Bazley's projection for a perturbed oscillator on the line

(a) A particle on the line has H = −d²/dx² + V with V = V₀ + P, V₀ = x²/4 and P = 4/(x² + 4) (ħ²/2m = 1). E₀ is its lowest energy. Bound E₀ from below using only matrix elements of 1/P.
(b) As in (a), with V₀ = 4x².

Bounds are rounded outwards (lower ones down, upper ones up). Gaps and percentages come from the rounded numbers as printed.

(a) The ground state has no node, so work among even states. By symmetry all formulas are written for x > 0.

With V₀ alone the levels are eₙ = (1/2)(4n + 1), so E₀ ≥ 1/2. As P > 0, Cauchy–Schwarz gives P ≥ Σ|φᵢ⟩(M⁻¹)ᵢⱼ⟨φⱼ| over the first few eigenfunctions, with Mᵢⱼ = (φᵢ, φⱼ/P). This leaves all other levels unmoved. Here 1/P = x²/4 + 1. In units of ‖φ₀‖², integrals are averages over e^(−x²/2), with ⟨xⁿ⁺²⟩/⟨xⁿ⟩ = n + 1.

Start with φ₀ = e^(−x²/4):
  M₀₀ = ⟨1 + x²/4⟩ = 1 + 1/4 = 5/4
The lowest level moves to 1/2 + 4/5 = 13/10, which is under e₁ = 5/2 and so bounds E₀.

Add φ₁ = (1 − x²)e^(−x²/4), of energy 5/2 and squared norm 2:
  M₀₁ = ⟨1 − 3x²/4 − x⁴/4⟩ = 1 − 3/4 − 3/4 = −1/2
  M₁₁ = ⟨1 − 7x²/4 + x⁴/2 + x⁶/4⟩ = 1 − 7/4 + 3/2 + 15/4 = 9/2
On this span the operator is diag(e) + M⁻¹diag(‖φ‖²) = [[115/86, 8/43], [4/43, 255/86]]. Its characteristic equation 172E² − 740E + 679 = 0 has no root below 1.3266, which is under e₂ = 9/2 and so bounds E₀.

Add φ₂ = (1 − 2x² + x⁴/3)e^(−x²/4), of energy 9/2 and squared norm 8/3:
  M₀₂ = ⟨1 − 7x²/4 − x⁴/6 + x⁶/12⟩ = 1 − 7/4 − 1/2 + 5/4 = 0
  M₁₂ = ⟨1 − 11x²/4 + 19x⁴/12 + x⁶/4 − x⁸/12⟩ = 1 − 11/4 + 19/4 + 15/4 − 35/4 = −2
  M₂₂ = ⟨1 − 15x²/4 + 11x⁴/3 − x⁶/6 − 2x⁸/9 + x¹⁰/36⟩ = 1 − 15/4 + 11 − 5/2 − 70/3 + 105/4 = 26/3
On this span the operator is diag(e) + M⁻¹diag(‖φ‖²) = [[1339/998, 104/499, 32/499], [52/499, 3015/998, 80/499], [12/499, 60/499, 4835/998]]. Its characteristic equation 3992E³ − 36756E² + 100386E − 77855 = 0 has no root below 1.32863, which is under e₃ = 13/2 and so bounds E₀.

Upper bound. Take ψ = (4 + x²)φ with φ = e^(−x²/3), where the prefactor cancels the denominator of P. Averaging over the normalized φ², ⟨xⁿ⁺²⟩/⟨xⁿ⟩ = 3(n + 1)/4, so ⟨x²⟩ = 3/4, ⟨x⁴⟩ = 27/16 and ⟨x⁶⟩ = 405/64. Then
  norm = ⟨x⁴ + 8x² + 16⟩ = 27/16 + 6 + 16 = 379/16
  kinetic = ⟨4x⁶/9 + 8x⁴/9 + 4x²/9⟩ = 45/16 + 3/2 + 1/3 = 223/48
  potential = ⟨x⁶/4 + 2x⁴ + 8x² + 16⟩ = 405/256 + 27/8 + 6 + 16 = 6901/256
and E₀ ≤ (223/48 + 6901/256)/(379/16) = 24271/18192 < 1.33416.

So 1.32863 ≤ E₀ ≤ 1.33416, a gap of 0.67% of the shift that P causes (0.829). Numerically (uncertified) E₀ ≈ 1.329008. On the same scale the lower bounds 0.50000, 1.30000, 1.32660 and 1.32863 miss it by 100%, 3.5%, 0.29% and 0.046%, and the upper by 0.62%.

(b) With V₀ alone the levels are eₙ = 2(4n + 1), so E₀ ≥ 2. Here 1/P = x²/4 + 1. In units of ‖φ₀‖², integrals are averages over e^(−2x²), with ⟨xⁿ⁺²⟩/⟨xⁿ⟩ = (n + 1)/4.

Start with φ₀ = e^(−x²):
  M₀₀ = ⟨1 + x²/4⟩ = 1 + 1/16 = 17/16
The lowest level moves to 2 + 16/17 = 50/17, which is under e₁ = 10 and so bounds E₀.

Add φ₁ = (1 − 4x²)e^(−x²), of energy 10 and squared norm 2:
  M₀₁ = ⟨1 − 15x²/4 − x⁴⟩ = 1 − 15/16 − 3/16 = −1/8
  M₁₁ = ⟨1 − 31x²/4 + 14x⁴ + 4x⁶⟩ = 1 − 31/16 + 21/8 + 15/16 = 21/8
On this span the operator is diag(e) + M⁻¹diag(‖φ‖²) = [[1046/355, 32/355], [16/355, 3822/355]]. Its characteristic equation 355E² − 4868E + 11260 = 0 has no root below 2.94595, which is under e₂ = 18 and so bounds E₀.

Add φ₂ = (1 − 8x² + 16x⁴/3)e^(−x²), of energy 18 and squared norm 8/3:
  M₀₂ = ⟨1 − 31x²/4 + 10x⁴/3 + 4x⁶/3⟩ = 1 − 31/16 + 5/8 + 5/16 = 0
  M₁₂ = ⟨1 − 47x²/4 + 103x⁴/3 − 12x⁶ − 16x⁸/3⟩ = 1 − 47/16 + 103/16 − 45/16 − 35/16 = −1/2
  M₂₂ = ⟨1 − 63x²/4 + 212x⁴/3 − 200x⁶/3 + 64x⁸/9 + 64x¹⁰/9⟩ = 1 − 63/16 + 53/4 − 125/8 + 35/12 + 105/16 = 25/6
On this span the operator is diag(e) + M⁻¹diag(‖φ‖²) = [[25550/8671, 800/8671, 128/8671], [400/8671, 93510/8671, 1088/8671], [48/8671, 816/8671, 161758/8671]]. Its characteristic equation 8671E³ − 280818E² + 2496468E − 5139160 = 0 has no root below 2.94605, which is under e₃ = 26 and so bounds E₀.

Upper bound. Take ψ = (4 + x²)φ with φ = e^(−6x²/5), where the prefactor cancels the denominator of P. Averaging over the normalized φ², ⟨xⁿ⁺²⟩/⟨xⁿ⟩ = 5(n + 1)/24, so ⟨x²⟩ = 5/24, ⟨x⁴⟩ = 25/192 and ⟨x⁶⟩ = 625/4608. Then
  norm = ⟨x⁴ + 8x² + 16⟩ = 25/192 + 5/3 + 16 = 1139/64
  kinetic = ⟨144x⁶/25 + 912x⁴/25 + 1444x²/25⟩ = 25/32 + 19/4 + 361/30 = 8431/480
  potential = ⟨4x⁶ + 32x⁴ + 68x² + 16⟩ = 625/1152 + 25/6 + 85/6 + 16 = 40177/1152
and E₀ ≤ (8431/480 + 40177/1152)/(1139/64) < 2.94662.

So 2.94605 ≤ E₀ ≤ 2.94662, a gap of 0.060% of the shift that P causes (0.946). Numerically (uncertified) E₀ ≈ 2.946061. On the same scale the lower bounds 2.00000, 2.94117, 2.94595 and 2.94605 miss it by 100%, 0.52%, 0.012% and 0.0012%, and the upper by 0.059%.